Anticommuting sets for the XXZ model on an infinite stub chain

Each site has a spin ½ with Pauli matrices X, Y, Z, and a string is a product of these. H is the sum of h over all shifts of the site numbers by multiples of 3. Enclose the ground-state energy per cell, e₀, for
  (a) h = X₁X₂ + Y₁Y₂ + 3X₁X₃ + 3Y₁Y₃ + 3X₃X₄ + 3Y₃Y₄ − Z₁Z₂ − Z₁Z₃ + 3Z₃Z₄
  (b) h = −2X₁X₂ − 2Y₁Y₂ − 2X₁X₃ − 2Y₁Y₃ − X₃X₄ − Y₃Y₄ − Z₁Z₂ + 2Z₁Z₃ − Z₃Z₄
  (c) h = 2X₁X₂ + 2Y₁Y₂ + 3X₁X₃ + 3Y₁Y₃ + 3X₃X₄ + 3Y₃Y₄ − Z₁Z₂ − 2Z₁Z₃ + 3Z₃Z₄

Bounds are rounded outwards (lower ones down, upper ones up). Percentages come from the rounded numbers as printed.

(a) Giving each term its own lowest eigenvalue, e₀ ≥ −19. After averaging the state over shifts, a string and its shifts have the same mean. These terms anticommute:
  X₁X₂ with Y₁Y₃, Z₁Z₃
  Y₁Y₂ with X₁X₃, Z₁Z₃
  X₁X₃ with Y₃Y₄, Z₁Z₂, Z₃Z₄
  Y₁Y₃ with X₃X₄, Z₁Z₂, Z₃Z₄
  X₃X₄ with Z₁Z₃, Y₄Y₅, Y₄Y₆, Z₄Z₅, Z₄Z₆
  Y₃Y₄ with Z₁Z₃, X₄X₅, X₄X₆, Z₄Z₅, Z₄Z₆
  Z₃Z₄ with X₄X₅, Y₄Y₅, X₄X₆, Y₄Y₆
A sum Σ aP of mutually anticommuting strings squares to Σ a², so it is at least −√(Σ a²). Splitting the terms into such groups,
  3X₃X₄ − Z₄Z₅ + 3Y₄Y₆ ≥ −√(9 + 1 + 9) = −√19
  3Z₃Z₄ + Y₄Y₅ + 3X₄X₆ ≥ −√(9 + 1 + 9) = −√19
  3Y₃Y₄ + X₄X₅ − Z₄Z₆ ≥ −√(9 + 1 + 1) = −√11
and e₀ ≥ −√11 − 2√19 ≥ −12.0345.

Putting a = ⟨P⟩ gives Σ⟨P⟩² ≤ 1 on any such set. These inequalities can be added with weights, even where the sets overlap. The weighted sets
  3 × {Z₃Z₄, Y₄Y₅, X₄X₆}
  2 × {Y₃Y₄, X₄X₆, Z₄Z₅}
  2 × {Y₃Y₄, X₄X₅, Z₄Z₆}
  4 × {X₃X₄, Y₄Y₆, Z₄Z₅}
  1 × {Z₃Z₄, X₄X₅, Y₄Y₆}
add up to 3⟨X₁X₂⟩² + 3⟨Y₁Y₂⟩² + 5⟨X₁X₃⟩² + 5⟨Y₁Y₃⟩² + 4⟨X₃X₄⟩² + 4⟨Y₃Y₄⟩² + 6⟨Z₁Z₂⟩² + 2⟨Z₁Z₃⟩² + 4⟨Z₃Z₄⟩² ≤ 12. By Cauchy–Schwarz, with each squared coupling divided by its coefficient in that sum,
  ⟨h⟩² ≤ 12·(1/3 + 1/3 + 9/5 + 9/5 + 9/4 + 9/4 + 1/6 + 1/2 + 9/4) = 701/5,
so e₀ ≥ −11.8407.

For an upper bound, take these blocks side by side (unnormalized, with Z = 1 on ↑), repeated every three sites:
  |↑⟩ − |↓⟩ on site 2, with ⟨X₂⟩ = −1, ⟨Y₂⟩ = ⟨Z₂⟩ = 0
  |↑↑⟩ + 3|↑↓⟩ − 3|↓↑⟩ − |↓↓⟩ on sites 3 and 4, with ⟨X₃⟩ = −3/5, ⟨Y₃⟩ = ⟨Z₃⟩ = ⟨Y₄⟩ = ⟨Z₄⟩ = 0, ⟨X₄⟩ = 3/5, ⟨X₃X₄⟩ = −1, ⟨Y₃Y₄⟩ = ⟨Z₃Z₄⟩ = −4/5
A term's mean is the product of its parts' means in the blocks. This gives ⟨h⟩ = (3/5)·(−1) + 3·(3/5)·(−3/5) + 3·(−1) + 3·(−4/5) + 3·(−4/5) = −9.48.

Hence −11.8407 ≤ e₀ ≤ −9.48, a gap of 25% of the trial energy's depth below the spectrum's mean (at 0). A ring of 12 sites gives −10.117 (uncertified).

(b) Term by term, e₀ ≥ −14. Grouping the terms,
  −X₃X₄ − Z₄Z₅ − 2Y₄Y₆ ≥ −√(1 + 1 + 4) = −√6
  −Z₃Z₄ − 2Y₄Y₅ − 2X₄X₆ ≥ −√(1 + 4 + 4) = −3
  −Y₃Y₄ − 2X₄X₅ + 2Z₄Z₆ ≥ −√(1 + 4 + 4) = −3
and e₀ ≥ −6 − √6 ≥ −8.4495.

The weighted sets
  6 × {Z₃Z₄, Y₄Y₅, X₄X₆}
  1 × {X₃X₄, Y₄Y₅, Z₄Z₆}
  5 × {Y₃Y₄, X₄X₅, Z₄Z₆}
  4 × {X₃X₄, Y₄Y₆, Z₄Z₅}
  2 × {Z₃Z₄, X₄X₅, Y₄Y₆}
add up to 7⟨X₁X₂⟩² + 7⟨Y₁Y₂⟩² + 6⟨X₁X₃⟩² + 6⟨Y₁Y₃⟩² + 5⟨X₃X₄⟩² + 5⟨Y₃Y₄⟩² + 4⟨Z₁Z₂⟩² + 6⟨Z₁Z₃⟩² + 8⟨Z₃Z₄⟩² ≤ 18. By Cauchy–Schwarz,
  ⟨h⟩² ≤ 18·(4/7 + 4/7 + 4/6 + 4/6 + 1/5 + 1/5 + 1/4 + 4/6 + 1/8) = 9873/140,
so e₀ ≥ −8.3978.

For an upper bound, take the state, repeated every three sites:
  |↑↑↑⟩ + 6|↑↑↓⟩ + 3|↑↓↑⟩ + 6|↑↓↓⟩ + 6|↓↑↑⟩ + 3|↓↑↓⟩ + 6|↓↓↑⟩ + |↓↓↓⟩ on sites 1, 2 and 3, with ⟨X₁⟩ = ⟨X₃⟩ = ⟨X₁X₂⟩ = 24/41, ⟨Y₁⟩ = ⟨Z₁⟩ = ⟨Y₃⟩ = ⟨Z₃⟩ = 0, ⟨X₁X₃⟩ = 39/41, ⟨Y₁Y₂⟩ = 12/41, ⟨Y₁Y₃⟩ = 33/41, ⟨Z₁Z₂⟩ = −4/41, ⟨Z₁Z₃⟩ = −31/41
This gives ⟨h⟩ = −2·(24/41) − 2·(12/41) − 2·(39/41) − 2·(33/41) − (24/41)·(24/41) + 4/41 + 2·(−31/41) ≤ −7.0255.

Hence −8.3978 ≤ e₀ ≤ −7.0255, a gap of 20% of the trial energy's depth below the spectrum's mean (at 0). A ring of 12 sites gives −7.184.

(c) Term by term, e₀ ≥ −22. Grouping the terms,
  3X₃X₄ − Z₄Z₅ + 3Y₄Y₆ ≥ −√(9 + 1 + 9) = −√19
  3Z₃Z₄ + 2Y₄Y₅ + 3X₄X₆ ≥ −√(9 + 4 + 9) = −√22
  3Y₃Y₄ + 2X₄X₅ − 2Z₄Z₆ ≥ −√(9 + 4 + 4) = −√17
and e₀ ≥ −√17 − √19 − √22 ≥ −13.1725.

For an upper bound, take the state, repeated every three sites:
  |↑↑↑⟩ + 2|↑↑↓⟩ − 4|↑↓↑⟩ − 4|↑↓↓⟩ + 4|↓↑↑⟩ + 4|↓↑↓⟩ − 2|↓↓↑⟩ − |↓↓↓⟩ on sites 3, 4 and 5, with ⟨X₃⟩ = 24/37, ⟨Y₃⟩ = ⟨Z₃⟩ = ⟨Y₄⟩ = ⟨Z₄⟩ = 0, ⟨X₄⟩ = ⟨X₄X₅⟩ = −24/37, ⟨X₃X₄⟩ = −36/37, ⟨Y₃Y₄⟩ = −28/37, ⟨Z₃Z₄⟩ = −27/37, ⟨Y₄Y₅⟩ = −8/37, ⟨Z₄Z₅⟩ = −3/37
This gives ⟨h⟩ = 2·(−24/37) + 2·(−8/37) + 3·(−24/37)·(24/37) + 3·(−36/37) + 3·(−28/37) + 3/37 + 3·(−27/37) ≤ −10.2892.

Hence −13.1725 ≤ e₀ ≤ −10.2892, a gap of 28% of the trial energy's depth below the spectrum's mean (at 0). A ring of 12 sites gives −10.792.